Necessary and sufficient conditions for the well e^(−r)/r^(3/2) to bind in two dimensions

In the continuum in two dimensions, H = −∇² − g v(r) (ħ = 1, mass ½), with v(r) = e^(−r)/r^(3/2). For angular momenta m = 1, 2, 3, 4, 5, 6 and 15, bound the coupling at which the first bound state appears.

Bounds and their coefficients are rounded outwards (lower bounds down, sufficient couplings up). The table of lower bounds and the errors come from the printed numbers.

With t = ln r and λ = m, a sector binds exactly when some w(t), which stands for the radial function, has ∫(w′² + λ²w²) dt < g∫q w² dt, where q = r²v. Hölder's inequality and the sharp Sobolev inequality on the line then require g^p I(p) ≥ C(2λ)^(2p−1), with I(p) = ∫q^p dt and C = p^p Γ(p)²/((p − 1)^(p−1) Γ(2p)) (Glaser–Martin–Grosse–Thirring). p = 1 is Bargmann's condition.

I(1) = ∫ e^(−r)/√r dr = √π ≈ 1.77245, so g ≥ 1.1283λ
I(5/4) = ∫ e^(−5r/4)/r^(3/8) dr ≈ 1.24778, so g ≥ 2.1599λ^(6/5)
I(3/2) = ∫ e^(−3r/2)/r^(1/4) dr ≈ 0.904098, so g ≥ 2.7313λ^(4/3)
I(2) = ∫ e^(−2r) dr = 1/2 = 0.5, so g ≥ 3.2659λ^(3/2)
I(3) = ∫ √r e^(−3r) dr = √3 √π/18 ≈ 0.170554, so g ≥ 3.4819λ^(5/3)
I(4) = ∫ r e^(−4r) dr = 1/16 = 0.0625, so g ≥ 3.4317λ^(7/4)
I(6) = ∫ r²e^(−6r) dr = 1/108 ≈ 0.00925926, so g ≥ 3.2558λ^(11/6)
p → ∞ is Hardy's bound. q peaks at r ≈ 0.500, where dq/dr = (1/(2√r) − √r)e^(−r) vanishes, and q ≤ 0.42889 gives g ≥ 2.3316λ².

The resulting lower bounds on g are:
m | p = 1 | 5/4 | 3/2 | 2 | 3 | 4 | 6 | ∞
1 | 1.12 | 2.15 | 2.73 | 3.26 | 3.481 | 3.431 | 3.25 | 2.33
2 | 2.25 | 4.96 | 6.88 | 9.23 | 11.05 | 11.54 | 11.602 | 9.32
3 | 3.38 | 8.07 | 11.8 | 16.9 | 21.7 | 23.4 | 24.39 | 20.9
4 | 4.51 | 11.4 | 17.3 | 26.1 | 35.0 | 38.8 | 41.34 | 37.3
5 | 5.64 | 14.9 | 23.3 | 36.5 | 50.9 | 57.3 | 62.2 | 58.2
6 | 6.76 | 18.5 | 29.7 | 47.9 | 68.9 | 78.9 | 86.9 | 83.9
15 | 16.9 | 55.6 | 101 | 189 | 317 | 392 | 466 | 524

Any trial w gives a sufficient coupling, the left side's integral over the right's. Calogero's has a kink at r = R, and the Sobolev optimizers are smooth.
m = 1: min(r/R, R/r) with R = 0.43 gives 2/0.38815, or 5.16. sech²(ln(r/0.35)/2) gives (16/5)/0.907731, or 3.526.
m = 2: min(r/R, R/r)² with R = 0.48 gives 4/0.20820, or 19.3. sech⁵(2 ln(r/0.39)/5) gives (2048/231)/0.754294, or 11.754.
m = 3: min(r/R, R/r)³ with R = 0.49 gives 6/0.14103, or 42.6. sech⁵(3 ln(r/0.44)/5) gives (1024/77)/0.541243, or 24.571.
m = 4: min(r/R, R/r)⁴ with R = 0.49 gives 8/0.10640, or 75.2. sech⁸(ln(r/0.45)/2) gives (262144/12155)/0.513115, or 42.032.
m = 5: min(r/R, R/r)⁵ with R = 0.49 gives 10/0.085350, or 117.2. sech⁸(5 ln(r/0.46)/8) gives (65536/2431)/0.419345, or 64.29.
m = 6: min(r/R, R/r)⁶ with R = 0.49 gives 12/0.071231, or 168.5. sech⁸(3 ln(r/0.47)/4) gives (393216/12155)/0.353692, or 91.47.
m = 15: min(r/R, R/r)¹⁵ with R = 0.5 gives 30/0.028576, or 1050. sech⁸(15 ln(r/0.5)/8) gives (196608/2431)/0.144908, or 559.

A validated node count gives the true thresholds, and relative errors are measured from the middle of its interval. The table has them for the better upper bound and for the best finite p above. Its last columns share out the latter's loss, unless that is negligible, between the two inequalities, in the true state (uncertified).
m | between | upper bound's error | p | its error | Hölder's share | Sobolev's
1 | 3.5148 and 3.5149 | 0.32% | 3 | 0.96% | 77% | 23%
2 | 11.6859 and 11.6860 | 0.58% | 6 | 0.72% | 60% | 40%
3 | 24.5142 and 24.5143 | 0.23% | 6 | 0.51% | 66% | 34%
4 | 42.0037 and 42.0038 | 0.067% | 6 | 1.6% | 57% | 43%
5 | 64.155 and 64.156 | 0.21% | 6 | 3.0% | 55% | 45%
6 | 90.970 and 90.971 | 0.55% | 6 | 4.5% | 55% | 45%
15 | 542.1 and 542.2 | 3.1% | 6 | 14% | 54% | 46%